The second gap of the optical superlattice −3 cos 2x + 4 cos 4x

An atom on the infinite line has H = −d²/dx² + V with V = −3 cos 2x + 4 cos 4x, of period π, in recoil units. Bound the gap between bands 2 and 3.

Bounds are rounded outwards (lower ones down, upper ones up). Percentages, and bounds on the gap for this V, come from the printed numbers.

V is even, so by Floquet theory gap n lies between the levels aₙ and bₙ that grow out of cos nx and sin nx. Here they are a₂ and b₂, of period π. Subdividing the period proves V ≥ v = −4.29, against −7 from the amplitudes alone.

a₂ is the second level among 1, cos 2x, cos 4x, …, where
V × 1 = −3 cos 2x + 4 cos 4x
V cos 2x = −1.5 + 2 cos 2x − 1.5 cos 4x + 2 cos 6x
V cos 4x = 2 − 1.5 cos 2x − 1.5 cos 6x + 2 cos 8x
Twice the mean of f(H − E)g, for f and g up to cos 4x, is the matrix

  [−2E, −3, 4]
  [−3, 6 − E, −1.5]
  [4, −1.5, 16 − E]

At E = 6.18 its pivots in Gaussian elimination (exact in sign) are −12.4, 0.548 and −0.0233. As two are negative, min–max gives a₂ < 6.18. On the omitted waves H − E ≥ q² + v − E, where q ≥ 6 is the wave number. So the Schur complement is at least the matrix minus Σ uuᵀ/(q² + v − E), with u each wave's column of couplings. For the lower bound take E = 6.07:

omitted | u | denominator
cos 6x | (0, 2, −1.5) | 36 − 4.29 − 6.07 = 25.64
cos 8x | (0, 0, 2) | 64 − 4.29 − 6.07 = 53.64

The entries that change are
(2, 2): −0.07 − 4/25.64 ≈ −0.226
(2, 3): −1.5 + 3/25.64 ≈ −1.383
(3, 3): 9.93 − 2.25/25.64 − 4/53.64 ≈ 9.768

The pivots become −12.1, 0.515 and 0.173. As only one is negative, a₂ ≥ 6.07.

b₂ is the lowest level among sin 2x, sin 4x, sin 6x, …, where
V sin 2x = −2 sin 2x − 1.5 sin 4x + 2 sin 6x
V sin 4x = −1.5 sin 2x − 1.5 sin 6x + 2 sin 8x
V sin 6x = 2 sin 2x − 1.5 sin 4x − 1.5 sin 8x + 2 sin 10x
Up to sin 6x the matrix is

  [2 − E, −1.5, 2]
  [−1.5, 16 − E, −1.5]
  [2, −1.5, 36 − E]

At E = 1.75 its pivots are 0.250, 5.25 and −2.75. As one is negative, b₂ < 1.75. For the lower bound take E = 1.74:

omitted | u | denominator
sin 8x | (0, 2, −1.5) | 64 − 4.29 − 1.74 = 57.97
sin 10x | (0, 0, 2) | 100 − 4.29 − 1.74 = 93.97

The entries that change are
(2, 2): 14.26 − 4/57.97 ≈ 14.1910
(2, 3): −1.5 + 3/57.97 ≈ −1.4482
(3, 3): 34.26 − 2.25/57.97 − 4/93.97 ≈ 34.1786

The pivots become 0.260, 5.54 and 0.407. As none is negative, b₂ ≥ 1.74.

So 4.32 ≤ a₂ − b₂ ≤ 4.44. With other numbers of waves in each sector:

waves | b₂ | a₂ | uncertainty/gap | time
2 | [1.72, 1.85] | [5.74, 6.68] | 25% | 2 ms
3 | [1.7411, 1.7427] | [6.07, 6.18] | 2.6% | 2 ms
4 | [1.74130, 1.74142] | [6.0899, 6.0945] | 0.11% | 1 ms
5 | [1.74130932, 1.74131015] | [6.09028, 6.09039] | 0.0025% | 2 ms
6 | [1.74130935, 1.74130938] | [6.0902872, 6.0902898] | 6.0×10⁻⁵% | 2 ms

The gap therefore lies in [4.34897782, 4.34898045].

Perturbatively, a₂ − b₂ is about twice the amplitude for scattering from wave number −2 to 2. Keeping only forward steps:
−2 → 0 → 2: (−1.5)×(−1.5)/4 ≈ 0.563
−2 → 2: 2
Twice their sum is about 5.13, which is 1.18 times the true value.

Changing one amplitude:

amplitude of cos 4x | a₂ − b₂
−4 | [−2.37, −2.36]
0 | [0.932, 0.933]
2 | [2.61, 2.62]
4 | [4.34, 4.35]
8 | [7.91, 7.92]
12 | [11.5, 11.6]

The change of sign proves that gap 2 closes for some amplitude between −4 and 0.